Local energies of the spin-1 Heisenberg comb with a field along z

Each cell n ∈ ℤ has spins aₙ and bₙ of length 1 (ħ = 1), and

H = Σₙ [aₙ·aₙ₊₁ + 2 aₙ·bₙ − 3 (aᶻₙ + bᶻₙ)].

Bound the ground-state energy per cell, e, by Barta's inequality with Jastrow functions.

Bounds are rounded outwards (lower ones down, upper ones and ⟨H⟩ up). Gaps come from the printed bounds.

Turning a₁, b₂, a₃, b₄, … by π about z leaves no positive off-diagonal element. The ground state is then nonnegative, so for any ψ > 0, e is an average of the local energy Hψ/ψ per cell over configurations, and at least its minimum. For spins of length s and z component m, put ψ = φ Π √binomial(2s, s + m). A step from m to m ± 1 then contributes s ∓ m in place of a square root. A pattern lists the sites in the order a₁, b₁, a₂, … and repeats. In patterns, +, 0 and − are m = 1, 0 and −1.

For φ = 1 the local energy is −3 on ++, −4 on +0, −5 on +−, −6 on 0+, −8 on ++−+, −8.5 on +0−+ and −9 on +−−+, and a search of all patterns finds nothing lower than −9.

For φ = Πₙ u^(bᶻₙ) v^((aᶻₙ)²) w^((bᶻₙ)²), lowering aᶻₙ and raising aᶻₙ₊₁ multiplies φ by v^(−2aᶻₙ + 2aᶻₙ₊₁ + 2); lowering aᶻₙ and raising bᶻₙ, by u v^(−2aᶻₙ + 1) w^(2bᶻₙ + 1) (with the values before the move).

pattern | local energy | at u = 5/3, v = 3/2, w = 5/4
++ | −3 | −3.0000
+0 | −2 − 2uv⁻¹w | −4.7778
+− | −1 − 4uv⁻¹w⁻¹ | −4.5556
0+ | −3 − 2u⁻¹vw⁻¹ − v² | −6.6900
00 | −u⁻¹vw − v² − uvw | −6.5000
+0−+ | −3.5 − 2(u⁻¹v⁻¹w⁻¹ + v⁻²) − uv⁻¹w | −6.4178
0+00 | −1.5 − u⁻¹vw⁻¹ − 0.5(u⁻¹vw + uvw) − v² | −6.5950

Each piece of the local energy depends on at most three consecutive spins, so a configuration is a path through overlapping words, and the lowest is a cycle. The table shows a few, including the lowest from a search of them all, the pattern 0+, so e ≥ −6.69.

A matrix-product state of bond dimension 32 gives e ≤ −5.441. Each row below optimizes one factor for every product of z components of its type, but for the conserved total, whose factor affects only ⟨H⟩ and is tuned for that. Distances count places in the order above. The factors printed above were simplified, so a row of the same type can do better. A gap is the distance to −5.441 as a fraction of |e| ≈ 5.441.

products | factors | e ≥ | gap | some lowest patterns | ⟨H⟩ in ψ | time without ⟨H⟩
one site | 3 | −6.523 | 20% | 0+, 00, +0−+ | −4.561 | 0.02 s
pairs, distance ≤ 1 | 5 | −6.027 | 11% | +−, 0+, ++0− | −5.027 | 0.01 s
pairs, distance ≤ 2 | 7 | −5.658 | 4.0% | 0+, +0+0−+, ++000+00 | −5.264 | 0.04 s
pairs, distance ≤ 3 | 9 | −5.631 | 3.5% | 0+, +0+0−+, ++++−−−− | −5.302 | 0.4 s
degree ≤ 4, distance ≤ 1 | 11 | −6.004 | 10% | +−, 0+, ++−+ | −5.065 | 0.1 s
degree ≤ 4, distance ≤ 2 | 27 | −5.625 | 3.4% | 0+, ++0−, ++−+ | −5.288 | 1 s

So local energies and that state give −5.625 ≤ e ≤ −5.441. The lower bound comes from the optimized factors of the row “degree ≤ 4, distance ≤ 2”, by a separate certificate that is not printed. For comparison, locally translation-invariant density matrices on six spins give e ≥ −5.524 (1 s), a gap of 0.083, which is 2.2 times narrower than the 0.184 of local energies. Altogether, with those density matrices, −5.524 ≤ e ≤ −5.441.